Weighted Anderson clusters for a spin-(½, 1, 3/2, ½) Heisenberg strip with four sites, one pentagon and one hexagon per cell

Each cell n ∈ ℤ has spins aₙ, bₙ, cₙ and dₙ of lengths ½, 1, 3/2 and ½ (ħ = 1), and

H = Σₙ [aₙ·bₙ + aₙ·dₙ + 0.75 (bₙ·aₙ₊₁ + cₙ·bₙ₊₁ + dₙ·cₙ₊₁) + cₙ·cₙ₊₁].

Bound the ground-state energy per cell, e, by sharing each coupling among its copies in a finite cluster, equally and then optimally.

Gaps come from the printed, rounded bounds.

If the translates of K add up to H, then e is at least K's lowest level. All bounds are verified and rounded outwards. On the consecutive sites a₁, b₁, c₁, d₁, a₂, b₂, c₂ (written a₁…c₂), equal shares give

K = (1/2) (a₁·b₁ + a₂·b₂) + a₁·d₁ + (3/4) (b₁·a₂ + c₁·b₂ + d₁·c₂) + c₁·c₂.

The lowest sectors of K begin at −6.9933 for total spin ½ (35 multiplets), −6.661 for 3/2 (54), −5.326 for 5/2 (52) and −3.788 for 7/2 (36). So e ≥ −6.994.

The lowest multiplet has ⟨a₁·b₁⟩ = −0.91 and ⟨a₂·b₂⟩ = −0.29. To first order, moving part of a positive coupling to a copy with a higher mean raises the level. Optimizing and rounding gives

K = 0.25 a₁·b₁ + 0.75 a₂·b₂ + a₁·d₁ + 0.75 b₁·a₂ + 0.75 c₁·b₂ + c₁·c₂ + 0.75 d₁·c₂.

The lowest sectors of K begin at −6.8731 for total spin ½, −6.832 for 3/2, −5.591 for 5/2 and −3.923 for 7/2. So e ≥ −6.874. This cluster's −6.862 in the table below uses the shares before rounding.

Matrix-product states of bond dimension χ give e ≤ −4.972 (χ = 2), −5.342 (χ = 4), −5.463 (χ = 8), −5.502 (χ = 16), −5.515 (χ = 32) and −5.518 (χ = 48). For 7 of the 11 clusters tried, picked by their results, the table has the lower bound with equal shares, that level's total spin, and the bound with optimized shares. A gap is the distance to −5.518 as a fraction of |e| ≈ 5.518.

cluster | spins | states | equal shares | total spin | gap | optimized | gap | time
a₁…c₂ | 7 | 1152 | −6.994 | ½ | 27% | −6.862 | 24% | 0.04 s
a₁…d₂ | 8 | 2304 | −7.017 | 1 | 27% | −6.830 | 24% | 0.09 s
b₁…a₃ | 8 | 2304 | −7.069 | 1 | 28% | −7.025 | 27% | 0.07 s
c₁…b₃ | 8 | 2304 | −6.700 | 1 | 21% | −6.683 | 21% | 0.09 s
d₁…c₃ | 8 | 2304 | −6.808 | 1 | 23% | −6.744 | 22% | 0.09 s
d₁…d₃ | 9 | 4608 | −6.785 | 3/2 | 23% | −6.633 | 20% | 0.2 s
a₁…b₃ | 10 | 13824 | −6.453 | 3/2 | 17% | −6.403 | 16% | 0.8 s

So −6.403 ≤ e ≤ −5.518. The lower bound comes from the row a₁…b₃, whose shares are listed below. On d₁…c₃ optimizing gains 0.064. With the rest kept equal, reweighting aₙ·bₙ alone recovers 94% of the unrounded gain; dₙ·cₙ₊₁ alone, 11% (separate gains need not add up).

On a₁…b₃, the rounded shares below, listed from left to right, prove e ≥ −6.403. At the optimum, some state of the lowest level gives all copies of a term one mean. The means are uncertified.

term | copies' means at equal shares | new shares | common mean at the optimum | trial state
aₙ·bₙ | −0.86, −0.35, −0.33 | 0.2, 0.38, 0.42 | −0.512 | −0.846
aₙ·dₙ | −0.25, −0.50 | 0.64, 0.36 | −0.440 | −0.338
bₙ·aₙ₊₁ | −0.61, −0.77 | 0.28, 0.47 | −0.591 | 0.089
cₙ·bₙ₊₁ | −1.51, −1.36 | 0.34, 0.41 | −1.479 | −1.652
cₙ·cₙ₊₁ | −3.22 | 1 | −3.224 | −2.514
dₙ·cₙ₊₁ | −1.00 | 0.75 | −0.900 | −0.862

With coupling J on bₙ·aₙ₊₁, cₙ·bₙ₊₁ and dₙ·cₙ₊₁, the cluster a₁…c₂ has these rounded best shares. The upper bounds use χ ≤ 16.

J | equal-share bound | shares of aₙ·bₙ | e ≥ | e ≤
0.375 | −5.642 | 0.48, 0.52 | −5.642 | −4.675
1.125 | −8.570 | 0.2, 0.8 | −8.360 | −6.461
1.5 | −10.225 | 0.15, 0.85 | −9.954 | −7.701
2.25 | −13.642 | 0.1, 0.9 | −13.333 | −10.601